An expectation value from energy bounds for a linear rotor in an axial field

(a) A linear rotor has H = L² + V with V = −16 cos θ + 6 cos²θ, in units of its rotational constant. E₀ is its lowest energy. Enclose ⟨cos θ⟩₀, the average in the eigenstate of energy E₀.
(b) As in (a), with V = −16 cos θ + 10 cos²θ.

Bounds are rounded outwards (lower ones down, upper ones up). Gaps and percentages come from the rounded numbers as printed.

(a) The ground state has no node, so work among functions of θ alone. Here ∇²ψ = ψ″ + ψ′ cot θ, with weight sin θ. With c = cos θ ∈ [−1, 1], V = 6c² − 16c.

If H + λO ≥ e, then E₀ + λ⟨O⟩₀ ≥ e. With an upper bound on E₀, each sign of λ bounds ⟨O⟩₀ from one side. Here O = c. Take ψ = 1 + 3c + 2c², so that ψ′ = (−4c − 3) sin θ. Averaging over the normalized measure, ⟨cⁿ⁺²⟩/⟨cⁿ⟩ = (n + 1)/(n + 3) and odd moments vanish, so ⟨c²⟩ = 1/3, ⟨c⁴⟩ = 1/5 and ⟨c⁶⟩ = 1/7. Then
  norm = ⟨4c⁴ + 12c³ + 13c² + 6c + 1⟩ = 4/5 + 13/3 + 1 = 92/15
  kinetic = ⟨−16c⁴ − 24c³ + 7c² + 24c + 9⟩ = −16/5 + 7/3 + 9 = 122/15
  potential = ⟨24c⁶ + 8c⁵ − 114c⁴ − 172c³ − 90c² − 16c⟩ = 24/7 − 114/5 − 30 = −1728/35
and E₀ ≤ (122/15 − 1728/35)/(92/15) = −2165/322 < −6.72. That decimal is used below.

For real W(θ), integrating ‖ψ′ + Wψ‖² by parts gives H = A†A + U, with A = d/dθ + W and U = V + div W − W², where div W = W′ + W cot θ. As A†A ≥ 0, H ≥ inf U, and a number lies under U if the difference can be written with no negative term.

With λ = 5, V becomes 6c² − 11c. For W = (59/30 − 11c/10) sin θ,
  div W = −33c²/10 + 59c/15 + 11/10 and W² = −121c⁴/100 + 649c³/150 − 598c²/225 − 649c/150 + 3481/900
  U = 121c⁴/100 − 649c³/150 + 2411c²/450 − 137c/50 − 2491/900
  U + 131/40 = (c − 1/2)²[(1 − c)(143/75 − 121c/100) + 23/720] + (13/576 − c/45) ≥ 0
so H + 5O ≥ −131/40 = −3.275. Hence ⟨O⟩₀ ≥ (−131/40 + 6.72)/5 = 689/1000 = 0.689.

With λ = −5, V becomes 6c² − 21c. For W = (19/6 − 16c/15) sin θ,
  div W = −16c²/5 + 19c/3 + 16/15 and W² = −256c⁴/225 + 304c³/45 − 889c²/100 − 304c/45 + 361/36
  U = 256c⁴/225 − 304c³/45 + 1169c²/100 − 356c/45 − 1613/180
  U + 541/50 = (c − 2/3)²[(1 − c)(2768/675 − 256c/225) + 487/7200] + (1/32)(c − 2/5)² + (31/24300 − c/24300) ≥ 0
so H − 5O ≥ −541/50 = −10.82. Hence ⟨O⟩₀ ≤ (−541/50 + 6.72)/(−5) = 41/50 = 0.82.

So 0.689 ≤ ⟨cos θ⟩₀ ≤ 0.820, a gap of 62% of the observable's standard deviation (0.213). Numerically (uncertified) ⟨cos θ⟩₀ ≈ 0.7622. On the same scale the lower bound misses it by 34%, and the upper by 27%.

(b) With c = cos θ ∈ [−1, 1], V = 10c² − 16c.

Take ψ = 1 + 5c/2 + 3c²/2, so that ψ′ = (−3c − 5/2) sin θ. Averaging over the normalized measure, ⟨cⁿ⁺²⟩/⟨cⁿ⟩ = (n + 1)/(n + 3) and odd moments vanish, so ⟨c²⟩ = 1/3, ⟨c⁴⟩ = 1/5 and ⟨c⁶⟩ = 1/7. Then
  norm = ⟨9c⁴/4 + 15c³/2 + 37c²/4 + 5c + 1⟩ = 9/20 + 37/12 + 1 = 68/15
  kinetic = ⟨−9c⁴ − 15c³ + 11c²/4 + 15c + 25/4⟩ = −9/5 + 11/12 + 25/4 = 161/30
  potential = ⟨45c⁶/2 + 39c⁵ − 55c⁴/2 − 98c³ − 70c² − 16c⟩ = 45/14 − 11/2 − 70/3 = −538/21
and E₀ ≤ (161/30 − 538/21)/(68/15) = −4253/952 < −4.467. That decimal is used below.

With λ = 3, V becomes 10c² − 13c. For W = (2 − 26c/15) sin θ,
  div W = −26c²/5 + 4c + 26/15 and W² = −676c⁴/225 + 104c³/15 − 224c²/225 − 104c/15 + 4
  U = 676c⁴/225 − 104c³/15 + 1304c²/225 − 31c/15 − 34/15
  U + 127/50 = (c − 3/8)²[(676/225)(c − 81/104)² + 73/1800] + (871/76800 − 9c/800) ≥ 0
so H + 3O ≥ −127/50 = −2.54. Hence ⟨O⟩₀ ≥ (−127/50 + 4.467)/3 = 1927/3000 > 0.642.

With λ = −3, V becomes 10c² − 19c. For W = (53/20 − 3c/2) sin θ,
  div W = −9c²/2 + 53c/10 + 3/2 and W² = −9c⁴/4 + 159c³/20 − 1909c²/400 − 159c/20 + 2809/400
  U = 9c⁴/4 − 159c³/20 + 4109c²/400 − 23c/4 − 2209/400
  U + 671/100 = (c − 3/5)²[(1 − c)(3 − 9c/4) + 91/1600] + (169/1600)(c − 59/65)² ≥ 0
so H − 3O ≥ −671/100 = −6.71. Hence ⟨O⟩₀ ≤ (−671/100 + 4.467)/(−3) = 2243/3000 < 0.748.

So 0.642 ≤ ⟨cos θ⟩₀ ≤ 0.748, a gap of 43% of the observable's standard deviation (0.249). Numerically (uncertified) ⟨cos θ⟩₀ ≈ 0.6981. On the same scale the lower bound misses it by 23%, and the upper by 20%.